Branching on symmetry in a 2-RDM bound: 8 electrons in 6 orbitals of propynal with its C3–H6 bond stretched to 1.60 Å

Propynal (C₃H₂O, SMILES C#CC=O, with its heavy atoms numbered from the left), with its C3–H6 bond stretched from 1.11 to 1.60 Å. It lies in the xy plane. Bond lengths in Å: C3–O 1.20. We keep 8 electrons in 6 delocalized RHF/6-31G orbitals, named by their main parts, and freeze the other 20. Filled in the mean field: 1 = sp(O), 2 = σ(C3–H6) + p(O), 3 = πz(C3–O), 4 = σ(C3–H6) − p(O). Empty: 5 = πz*(C3–O), 6 = σ*(C3–H6).

H = Σ h_pq E_pq + ½ Σ (pq|rs)(E_pq E_rs − δ_qr E_ps), where E_pq = a_p†a_q + b_p†b_q, and a and b annihilate up and down electrons. Our bounds are for this finite model, defined by these rounded integrals, with h_pq = h_qp, (pq|rs) = (qp|rs) = (rs|pq) and all others zero. Repulsion integrals under 10 were replaced by their mean field. All energies are in millihartree.
h11 = −4646, h22 = −3635, h33 = −3981, h44 = −3433, h55 = −3303, h66 = −2524, h12 = −50, h14 = −27, h16 = −40, h24 = 760, h26 = −80, h35 = 622, h46 = −562
(11|11) = 877, (11|22) = 463, (11|33) = 587, (11|44) = 493, (11|55) = 484, (11|66) = 288, (22|22) = 483, (22|33) = 455, (22|44) = 455, (22|55) = 458, (22|66) = 440, (33|33) = 574, (33|44) = 439, (33|55) = 521, (33|66) = 344, (44|44) = 464, (44|55) = 416, (44|66) = 414, (55|55) = 554, (55|66) = 406, (66|66) = 548
(12|12) = 46, (13|13) = 70, (14|14) = 65, (15|15) = 52, (16|16) = 13, (23|23) = 20, (24|24) = 177, (25|25) = 22, (26|26) = 95, (34|34) = 17, (35|35) = 160, (45|45) = 17, (46|46) = 106, (56|56) = 22
(11|12) = 34, (11|14) = 29, (11|16) = 28, (11|24) = −228, (11|26) = −35, (11|35) = −207, (11|46) = 128, (22|14) = −11, (22|24) = −36, (22|26) = 38, (22|35) = −21, (22|46) = 63, (33|24) = −129, (33|26) = 25, (33|35) = −98, (33|46) = 103, (44|24) = −58, (44|26) = −17, (44|35) = −62, (44|46) = 34, (55|24) = −51, (55|26) = 74, (55|46) = 98, (66|12) = −15, (66|14) = −17, (66|16) = −14, (66|24) = 101, (66|26) = 35, (66|35) = 62, (66|46) = −30
(12|14) = −48, (12|16) = −16, (12|24) = −19, (12|26) = −12, (12|35) = −19, (13|15) = −56, (14|16) = 27, (14|24) = −16, (14|35) = −13, (16|24) = −14, (16|26) = −12, (16|35) = −15, (23|45) = 17, (23|56) = 15, (24|26) = 33, (24|35) = 116, (24|46) = −78, (25|34) = 15, (25|36) = 13, (25|56) = 15, (26|35) = 66, (26|46) = 60, (35|46) = −22, (36|56) = 11, (45|56) = 15

We want a narrow window on the energy E of the lowest singlet. Does symmetry help more than further positivity conditions? The variational 2-RDM (two-electron reduced density matrix) lower bound, or bootstrap, is a semidefinite program. Its unknowns are the one- and two-body moments (expectation values), and it minimizes ⟨H⟩ under conditions that the true state meets. The moments that it finds, the minimizer, need not be those of any state. They can be taken real, and averaged over spin rotations and the changes of orbitals' signs that leave H unchanged. We start with the sum rules ⟨N⟩ = 8, ⟨E_pq N⟩ = 8⟨E_pq⟩ and ⟨S²⟩ = 0, and with ⟨O†O⟩ ≥ 0 for every O that removes two electrons (the P condition), adds two (Q) or moves one (G). Our plan from the start is to branch on a symmetry. In the first step we compare that with some cheap conditions, and then we set a target for the gap. At each later step we try further conditions, going on to larger ones, up to a limit, if none gains much. We shortlist them by their results, and from that list keep the cheapest that meets the target, or else the cheapest that gains at least nine tenths as much as the best.

For orbital 1, say, α1 = a1†a1, β1 = b1†b1, α1′ = 1 − α1, n1 = E11, m1 = 2 − n1, S1 is its spin, and z1, s1 and d1 project on zero, single and double occupation. A configuration lists the number of electrons in each orbital. The upper bound comes from a trial state, here the lowest singlet eigenvector, at −18286.956. Its main configurations, with their weights rounded down, are 222200 92.4%, 220220 2.6%, 222002 1.6%, 212102 1.0%, 211211 0.81%, 202202 0.48%. Numbers are computed in floating point unless they are called proved. Proved bounds are rounded outwards. Unproved energies and gains can be off by 1 in their last digit, as we round them so that they add up. Working uses the printed numbers, an expectation value given without working uses the unrounded moments, and a 0 may be a small number rounded.

Step 1. P, Q and G give −18289.957, which leaves a gap of 3.001. We show a few of the moments, rounded, in units of 10⁻⁴. We mostly pick ones that differ a lot from the trial state's, or that a test below depends on.
moment | meaning | trial state | minimizer
d5 | πz*(C3–O) doubly occupied | 292 | 343
m4n5 | holes in orbital 4 times electrons in πz*(C3–O) | 55 | 176
n5n6 | electrons in πz*(C3–O) times electrons in σ*(C3–H6) | 174 | 352
S2·S3 | spin correlation of orbital 2 and πz(C3–O) | −33 | −74
S2·S5 | spin correlation of orbital 2 and πz*(C3–O) | 20 | 43
E53² | a pair from πz(C3–O) to πz*(C3–O) | −3224 | −3307
E52E63 | electrons from orbital 2 to πz*(C3–O) and from πz(C3–O) to σ*(C3–H6) | 185 | −346
Against the trial state, the minimizer changes the terms of H that move no electrons by +5.55. Among the others, it saves most on moving two electrons from orbital 2 and πz(C3–O) to πz*(C3–O) and σ*(C3–H6) (−3.03), then a pair from πz(C3–O) to πz*(C3–O) (−1.33), then an electron from orbital 2 to orbital 4 (−1.21).
With K = n5 + n6 electrons excited, ⟨K(K − 1)⟩/⟨K⟩ would be 1 for double excitations alone. It is 1.06 in the trial state and 1.30 in the minimizer, whose excitations come in larger bunches.

To find the numbered tests, we scan thousands of simple inequalities at the minimizer, and pick a few that it breaks, favouring short ones with a large estimated gain. For contrast, we sometimes add one that it meets.

(1) The spin of orbital 2 can couple to πz*(C3–O) only while that holds one electron, and S2·S5 is −¾ in a singlet and ¼ in a triplet. So S2·S5 ≤ ¼ s5.
⟨¼ s5 − S2·S5⟩ = ¼(94) − 43 = −19.5, which is impossible. The trial state gives 11.9. Mixing in 19.5/31.4 ≈ 62% of the trial state would repair it, so alone it can close at most that much of the gap.

Erdahl's T1 condition is ⟨O†O + OO†⟩ ≥ 0 for any sum O of products of three annihilators. The three-body terms cancel. T2 is like T1, but for products of a creator followed by two annihilators. Braces limit O to some orbitals. Three sets in braces give the orbitals for each of O's three factors. Doublet or quartet limits O to that spin.
A condition's cost is its number of Lagrange multipliers: one for an equation or inequality, and r(r + 1)/2 for each spin block with r rows, which makes 2034 for P, Q and G. Its least eigenvalue is that of its matrix at the current minimizer, in the moments' units, with a row for each distinct product of operators. Its gain is the rise in the bound when we add it and solve again.
To search for good orbitals for a type of condition, we estimate the gains of many choices, solve with up to three of the most promising, and list the best. Other candidates may just take the orbitals of a numbered test. In all we solve with 12 conditions, and list 6.
condition | cost | least eigenvalue | gain
(1) alone | 1 | – | 0.211
(1) for every choice of orbitals | 30 | – | 0.211
T1 on {3,5}{3,5}{2,4,5,6} | 111 | −42 | 0.475
quartet T1 | 210 | 0.09 | 0.000
T1 on {2,3,4,6} | 220 | −25 | 0.462
quartet T2 on {3,4,5,6}†{2,4,6}{3,4,6} | 300 | −31 | 0.876

Now consider symmetry. Every term of H changes the number of electrons in {3,5} by an even amount, so an eigenstate can be taken to have a definite parity there, which is that of the number of singly occupied orbitals.
{3,5} is even in the trial state, which requires −s3 + s5 = 0. The minimizer has ⟨−s3 + s5⟩ = −139 + 94 = −45, which shows that it mixes in the other parity.

We can ask that a few orbitals have a positive reduced density matrix, with only the electron numbers and spins that the other orbitals can complete. Its higher moments are new unknowns, shared with any other condition on those orbitals.
We can add the density matrix of such a set with both parities, or branch: solve once with only its even states and once with only its odd ones, and take the lower of the two bounds.
orbitals | both parities | even | odd | gain
{3,5} | −18289.944 | −18289.504 | −18057.068 | 0.453
As planned, we branch on {3,5}, which gains less than the best of the conditions above, even though we put a low cap on their cost. The density matrix with both parities already gives 0.013 of that gain. Adding all of T1 instead would gain 2.101 at a cost of 2695. The odd branch is already above the trial state, so only the even one needs more work, and its gap is 2.548. We set a target of 0.7. From now on, a density matrix keeps only the states that can occur in that branch.

Step 2. The unit is now 10⁻⁵.
moment | meaning | trial state | minimizer
z3 | πz(C3–O) empty | 2819 | 3075
m4n5 | holes in orbital 4 times electrons in πz*(C3–O) | 549 | 1562
n5n6 | electrons in πz*(C3–O) times electrons in σ*(C3–H6) | 1736 | 3323
S2·S3 | spin correlation of orbital 2 and πz(C3–O) | −329 | −528
E52E63 | electrons from orbital 2 to πz*(C3–O) and from πz(C3–O) to σ*(C3–H6) | 1847 | −1229
⟨K(K − 1)⟩/⟨K⟩ is 1.27, against 1.06 in the trial state.

The negative eigenvalues of the whole T1 matrix, over spin orbitals, add up to −5380 in those units, with most weight on products of the orbitals 356 (11%), 346 (10%), 256 (10%) and 266 (9%). Those of T2 add up to −37292, led by 6†35 (6%), 3†26 (5%), 3†35 (4%) and 5†46 (4%).

(2) Let T = S1 + S3 + S5, the spin of sp(O), πz(C3–O) and πz*(C3–O), and X = s5 − s1 − s3. If just 5 is singly occupied, X = 1 and a spin is left over, so T² ≥ ¾. Otherwise X ≤ 0. So T² ≥ ¾X.
⟨T² − ¾X⟩ = ⟨(3/2) s1 + (3/2) s3 + 2 S1·S3 + 2 S1·S5 + 2 S3·S5⟩ = (3/2)(30) + (3/2)(1106) + 2(1) + 2(−1) + 2(−794) = 116, so it holds. The trial state gives 353.

(3) W = 2 S3·S5 + S2·S3 vanishes unless πz(C3–O) has an unpaired electron. If only orbital 5 has one too, W ≥ −3/2, and if only 2 has, W ≥ −¾. If both have, W is ¾ in the quartet and −¾ ± ½√3 in the doublets. So, rounding down, W ≥ −(13/8) s3.
⟨(13/8) s3 + 2 S3·S5 + S2·S3⟩ = (13/8)(1106) + 2(−794) + (−528) ≈ −319, which is impossible. The trial state gives 130. So alone it can close at most 319/449 ≈ 71% of the gap.

(4) This tests the amplitude for moving two electrons from orbital 2 and πz*(C3–O) to πz(C3–O) and σ*(C3–H6) with the T2 operators u = b3†a3a5 and v = b2†a3a6, writing (u,v) for ⟨u†v + vu†⟩.
(u,u) = ⟨α3β3′α5 + α3′β3α5′⟩ = ⟨½ m3 − z3 + ⅔ S3·S5⟩ = ½(7256) − 3075 + ⅔(−794) ≈ 23.7
(v,v) = ⟨β2′α3α6 + β2α3′α6′⟩ = ⟨½ m3 − ¼ m2m3 + ¼ m2n6 − ¼ m3n6 + ⅓ S2·S3 + ⅓ S2·S6 + ⅓ S3·S6⟩ = ½(7256) − ¼(1817) + ¼(6208) − ¼(2777) + ⅓(−528) + ⅓(−586) + ⅓(312) ≈ 3764
(u,v) = ⟨−a6†b3†b2a5⟩ = ⟨−⅓ E32E65 − ⅙ E62E35⟩ = −⅓(−4485) − ⅙(3742) ≈ 871
For O = 6u − v, (O,O) = 36(23.7) + 3764 − 12(871) ≈ −5835, which is impossible. The trial state gives 902.

A density matrix has a row for each allowed state. Higher moments are chosen to make the least eigenvalue as large as possible, even where kept conditions share them.
We solve with 17 conditions, and list 10.
condition | cost | least eigenvalue | gain
(3) alone | 1 | – | 0.287
(4) with any coefficients | 3 | −169 | 0.521
density matrix of {2,3,5} | 33 | −63 | 0.584
T1 on {2,4,6} | 37 | −56 | 0.036
T2 on {2,3}†{3}{5,6} | 46 | −169 | 0.521
T1 on {3}{3,5}{2,4,6} | 51 | −311 | 0.532
(2) for every choice of orbitals | 60 | – | 0.000
quartet T2 on {2,3,5,6} | 300 | −318 | 1.031
quartet T2 on {3,4,5,6}†{2,4,6}{3,4,6} | 300 | −235 | 0.725
T2 on {2,3,5} | 423 | −278 | 0.512
We keep quartet T2 on {2,3,5,6}, and the gap falls to 1.517.

Step 3.
moment | meaning | trial state | minimizer
z1 | sp(O) empty | 59 | 79
m2n6 | holes in orbital 2 times electrons in σ*(C3–H6) | 5305 | 5755
m4n5 | holes in orbital 4 times electrons in πz*(C3–O) | 549 | 1019
S2·S5 | spin correlation of orbital 2 and πz*(C3–O) | 199 | 295
E62E53 | electrons from orbital 2 to σ*(C3–H6) and from πz(C3–O) to πz*(C3–O) | −15902 | −16650

The negative eigenvalues of T1 add up to −1848, led by 266 (14%), 256 (13%), 355 (11%) and 346 (11%). Those of T2 add up to −12346, led by 4†26 (6%), 3†26 (5%), 5†46 (5%) and 2†26 (4%).

(5) This tests the amplitude for moving an electron from orbital 2 to orbital 4 with the T2 operators u = b1†a1a6, v = b1†a2a6, w = b2†a1a6 and x = b4†a1a6.
(u,u) = ⟨α1β1′α6 + α1′β1α6′⟩ = ⟨½ m1 − z1 + ⅔ S1·S6⟩ = 6
(v,v) = ⟨β1′α2α6 + β1α2′α6′⟩ = ⟨½ m2 − ¼ m1m2 + ¼ m1n6 − ¼ m2n6 + ⅓ S1·S2 + ⅓ S1·S6 + ⅓ S2·S6⟩ = 21
(w,w) = ⟨α1β2′α6 + α1′β2α6′⟩ = ⟨½ m1 − ¼ m1m2 − ¼ m1n6 + ¼ m2n6 + ⅓ S1·S2 + ⅓ S1·S6 + ⅓ S2·S6⟩ = 1300
(x,x) = ⟨α1β4′α6 + α1′β4α6′⟩ = ⟨½ m1 − ¼ m1m4 − ¼ m1n6 + ¼ m4n6 + ⅓ S1·S4 + ⅓ S1·S6 + ⅓ S4·S6⟩ = 2425
(u,v) = ⟨−a2†a1 + a2†a1β1′ + a2†a1α6⟩ = ⟨−½ E21 + ½ E21m1 + ⅙ E21n6 − ⅙ E61E26⟩ = 25
(u,w) = ⟨b2†b1α1′ − b2†b1α6⟩ = ⟨½ E21m1 − ⅓ E21n6 − ⅙ E61E26⟩ = −93
(u,x) = ⟨b4†b1α1′ − b4†b1α6⟩ = ⟨½ E41m1 − ⅓ E41n6 − ⅙ E61E46⟩ = −91
(v,w) = ⟨−a2†b2†b1a1⟩ = ⟨−½ E21²⟩ = −115
(v,x) = ⟨−a2†b4†b1a1⟩ = ⟨−½ E21E41⟩ = −40
(w,x) = ⟨b4†b2α1′ − b4†b2α6⟩ = ⟨⅓ E42m1 − ⅓ E42n6 − ⅙ E41E12 − ⅙ E62E46⟩ = 1494
For O = 11u − 9v − w + x, (O,O) = 121(6) + 81(21) + 1300 + 2425 − 198(25) − 22(−93) + 22(−91) + 18(−115) − 18(−40) − 2(1494) = −3092, which is impossible. The trial state gives 6427.

T2′ extends T2 by letting each of its two squares add its own single annihilators, on any of the same orbitals, to O.
We solve with 25 conditions, and list 12.
condition | cost | least eigenvalue | gain
(5) with any coefficients | 10 | −15 | 0.013
T1 on {2,4,6} | 37 | −91 | 0.107
T2 on {1,2} | 39 | 2.7 | 0.000
T2′ on {1,2} | 81 | 2.7 | 0.000
T2 on {1,2,4}†{6}{1,2} | 99 | −16 | 0.013
quartet T2 on {2,4,5,6} | 300 | −117 | 0.213
quartet T2 on {3,4,5,6}†{2,4,6}{3,4,6} | 300 | −60 | 0.084
density matrix of {2,4,5,6} | 360 | −19 | 0.542
T1 on {3,5}{2,4,5}{2,4,5,6} | 396 | −178 | 0.231
T1 on {2,4,5}{2,3,5,6}{3,4,5,6} | 796 | −179 | 0.426
T2 on {2,4,6}†{3,5}{2,4,6} | 837 | −220 | 0.310
T1 on {2,3,4,5,6} | 875 | −180 | 0.458
The last addition has raised the gain of T1 on {2,4,6} from 0.036 to 0.107. We keep the density matrix of {2,4,5,6}, and the gap falls to 0.975.

Step 4.
moment | meaning | trial state | minimizer
n5 | electrons in πz*(C3–O) | 7109 | 7317
z1 | sp(O) empty | 59 | 70
m1n6 | holes in sp(O) times electrons in σ*(C3–H6) | 66 | 172
E53² | a pair from πz(C3–O) to πz*(C3–O) | −32241 | −32734
E21n6 | an electron from sp(O) to orbital 2, times electrons in σ*(C3–H6) | 461 | 593
Against the trial state, the minimizer changes the terms of H that move no electrons by +1.92. Among the others, it saves most on moving a pair from πz(C3–O) to πz*(C3–O) (−0.79), then two electrons from orbital 2 and πz(C3–O) to πz*(C3–O) and σ*(C3–H6) (−0.78), then a pair from orbital 4 to σ*(C3–H6) (−0.58).

The negative eigenvalues of T1 add up to −440, led by 256 (15%), 266 (14%), 466 (12%) and 355 (11%). Those of T2 add up to −4345, led by 3†26 (4%), 3†25 (4%), 3†35 (4%) and 6†35 (3%).

(6) This tests the amplitude for moving an electron from sp(O) to orbital 2 with the T2 operators u = b1†a1a6 and v = b2†a1a6.
(u,u) = ⟨α1β1′α6 + α1′β1α6′⟩ = ⟨½ m1 − z1 + ⅔ S1·S6⟩ = ½(175) − 70 + ⅔(−23) ≈ 2.2
(v,v) = ⟨α1β2′α6 + α1′β2α6′⟩ = ⟨½ m1 − ¼ m1m2 − ¼ m1n6 + ¼ m2n6 + ⅓ S1·S2 + ⅓ S1·S6 + ⅓ S2·S6⟩ = ½(175) − ¼(69) − ¼(172) + ¼(5422) + ⅓(−6) + ⅓(−23) + ⅓(−558) ≈ 1187
(u,v) = ⟨b2†b1α1′ − b2†b1α6⟩ = ⟨½ E21m1 − ⅓ E21n6 − ⅙ E61E26⟩ = ½(20) − ⅓(593) − ⅙(−482) ≈ −107
For O = 11u + v, (O,O) = 121(2.2) + 1187 + 22(−107) ≈ −901, which is impossible. The trial state gives 261.

(7) The spin of sp(O) can't pair fully with πz*(C3–O) and σ*(C3–H6) at once. They have spin j ≤ 1, and its product with a spin ½ is at least −(j + 1)/2. So S1·(S5 + S6) ≥ −s1.
⟨s1 + S1·S5 + S1·S6⟩ = 34 + (−3) + (−23) = 8, so it holds. The trial state gives 19.2.

We solve with 21 conditions, and list 11.
condition | cost | least eigenvalue | gain
(6) with any coefficients | 3 | −7.5 | 0.008
T2 on {1,2}†{1}{6} | 13 | −7.5 | 0.008
T1 on {1,2,4,6} | 220 | −12 | 0.008
quartet T2 on {2,4,5,6}†{2,5,6}{3,5,6} | 300 | −17 | 0.031
T2 on {1,2,6} | 423 | −13 | 0.022
T2′ on {1,2,6} | 606 | −13 | 0.023
T1 on {2,4,6}{2,3,5,6}{3,4,5,6} | 796 | −34 | 0.064
T1 on {2,3,4,5,6} | 875 | −41 | 0.066
quartet T2 on {2,3,4,5,6} | 1275 | −43 | 0.280
T2 on {1,2,4,6} | 2380 | −34 | 0.047
all of T1 | 2695 | −71 | 0.266
The last addition has cut the gain of T1 on {2,3,4,5,6} from 0.458 to 0.066. We keep quartet T2 on {2,3,4,5,6}, and the gap falls to 0.695.

That meets the target. Without branching, the same additions and the density matrix of {3,5} with both parities would leave 0.790. For comparison, the even branch would leave 0.781 with all of T1 at a cost of 2695, or 0.043 with all of T2′ at a cost of 30201.

For the conditions that we kept, the Lagrange multipliers write H as a constant plus terms with nonnegative expectation values (a sum-of-squares certificate, too long to print). Rounding them and the trial state, checking in exact arithmetic and rounding the result outwards proves that the odd branch is at least −18057.068, and that −18287.652 ≤ E ≤ −18286.956.
Evaluating the certificate in the trial state shows where the remaining gap is, rounded so as to add up: 0.021 in P, 0.109 in Q, 0.401 in G, 0.008 in the density matrix of {3,5}, 0.028 in the density matrix of {2,4,5,6} and 0.128 in quartet T2 on {2,3,4,5,6}. The other condition has under 0.001.